The second [3,1]G level of four electrons on a many-valley donor of charge 18, by projecting the repulsion

In an isotropic effective-mass model, four electrons with spin and valley labels are bound to a fixed charge Z = 18. In the continuum and in effective hartree, H = Σᵢ(pᵢ²/2 − 18/rᵢ) + Σᵢ<ⱼ 1/rᵢⱼ. The sector [3,1]G has an orbital function of Young symmetry [3,1] (three electrons can share an orbital, but not four), L = 4 and even parity, with multiplets at E₁ ≤ E₂ ≤ …. Enclose E₂.

Bounds and ranges are rounded outwards (lower ends down, upper ends up), with levels without repulsion and the blocks' levels rounded down. The shares kept and each step's gap come from the printed numbers.

Without repulsion the orbitals lie at −162/n², and [3,1]G begins with 1s³5g at −492.48; 1s³6g at −490.5; 1s³7g at −489.307. So E₂ ≥ −490.5. As Z → ∞ the second level becomes 1s³6g. The hydrogenic Slater integrals of 1s³6g, in units of Z, are F⁰ = 5/8 for 1s²; F⁰ = 0.02778, G⁴ = 1.071×10⁻⁷ for 1s6g.

For a projector P on pair functions, Cauchy–Schwarz gives 1/r₁₂ ≥ P(P r₁₂ P)⁻¹P (Bazley). With a single function this replaces ⟨1/r₁₂⟩ by 1/⟨r₁₂⟩. At Z = 18 the six pairs of 1s³6g [3,1]G are:
pair | number | ⟨1/r₁₂⟩ | ⟨r₁₂⟩ | share kept
1s² [2]S | 3 | F⁰ = 11.25 | 0.1215 | 73%
1s6g [1,1]G | 2 | F⁰ − G⁴/9 = 0.5000 | 2.446 | 82%
1s6g [2]G | 1 | F⁰ + G⁴/9 = 0.5000 | 2.446 | 82%
Summed over pairs, that keeps 25.9 of a repulsion of 35.3.

Let P cover all pairs from 1s, 5g–6g, so that an electron outside this set feels no repulsion. Lower all omitted orbitals of each l to the first of them, written for instance ≥7g (Fox). This comparison Hamiltonian splits into blocks. The inner block, with all four in the set, has 148 states, starting at −465.833 and −464.434. The others have infinitely degenerate levels. Here are the lowest few, one for each symmetry of the core, which is named by its largest component:
1s³ [3]S + ≥7g: −461.315 − 162/49 ≥ −464.622
1s² [2]S + ≥2p, ≥4f: −315.772 − 162/4 − 162/16 ≥ −366.397
The first undercuts −464.434, so E₂ ≥ −464.622.

Next we add hydrogenic shells or compact orbitals r^(l+j) exp(−36r), j = 0, 1, …, whose one-electron levels are also replaced by lower bounds. Compact (1,1) means one s and one p in all. At each step E₂ lies above the lesser of the two block columns, and below full CI in the same orbitals, all verified in interval arithmetic. Gaps are relative to 34.344, the best CI energy's rise above −490.5, and times leave out the integrals and the other moves.
step | added | states | inner block's second level | lowest other block | CI | gap | seconds | other moves tried, and their gaps
1 | 1s, 5g–6g | 148 | −464.434 | [3]S + ≥7g at −464.622 | −455.084 | 28% | 1.8 | –
2 | compact (1,1) | 256 | −458.751 | [3]S + ≥7g at −458.939 | −455.396 | 10% | 0.2 | 7g: 26%
3 | compact (2,2,1) | 1108 | −457.362 | [3]S + ≥7g at −457.550 | −455.746 | 5.3% | 1 | 7g: 9.0%
4 | compact (3,3,2,1) | 5688 | −456.958 | [3]S + ≥7g at −457.146 | −455.854 | 3.8% | 2.9 | 7g: 4.0%
5 | 7g | 10089 | −456.982 | [3]S + ≥8g at −456.371 | −456.127 | 2.5% | 6.7 | compact (5,4,3,2): 3.2%
6 | compact (5,4,3,2) | 30908 | −456.801 | [3]S + ≥8g at −456.191 | −456.156 | 1.9% | 7.5 | 8g: 2.5%
Step 5 moves the limiting block's ≥7g to ≥8g, worth 162(1/49 − 1/64) = 0.775, and the bound, now set by the inner block, gains 0.164. Thus −456.801 ≤ E₂ ≤ −456.156, from step 6.

These diagnostics are uncertified, and use unrounded values. The last CI state's repulsion of 33.4 comes mainly from the pair symmetries below. The fourth column is the share that the projection misses in each step's own CI state. The last is how far the second inner level, whichever state that then is, falls if this symmetry's repulsion is dropped.
symmetry | pairs | repulsion | missed at steps 1–6 | fall
[2]S | 3.00 | 32.1 | 27%, 6.7%, 3.3%, 2.4%, 2.4%, 1.9% | 32.3
[1,1]G | 2.00 | 0.820 | 16%, 16%, 16%, 16%, 2.2%, 2.2% | 0.898
[2]G | 1.00 | 0.410 | 16%, 16%, 16%, 16%, 2.2%, 2.2% | 0.442
In all 0.63 is missed, 96% of it in [2]S pairs, against a last gap of 0.645. Traces aside, the CI state (in brackets, the inner block's) has 3.000 (3.000) s and 1.000 (1.000) g electrons, and in unscreened orbitals it includes 71% (79%) 1s³6g, 23% (15%) 1s³7g and 5.6% (5.5%) 1s³5g.

The [3,1]G continuum starts at the lowest [3]S level of three electrons, which a separate calculation puts in [−453.06, −453.05]. So E₂ is bound by 3.09 to 3.76. Step 6's other eigenvalues put E₁ in [−458.173, −457.542]. With the inner block's next level in place of its second, the best step gives only E₃ ≥ −456.191, which proves no gap above E₂.

Beyond first order, Δ = E₂ + (109/72)Z² − 1.95833Z lies in [−1.551, −0.905]. Projection and CI at other charges give:
Z = 6 (1s, 5g–8g + 14 compact): E₂ in [−43.930, −43.667], Δ in [−1.180, −0.916]
Z = 10 (1s, 5g–8g + 14 compact): E₂ in [−133.038, −132.727], Δ in [−1.233, −0.921]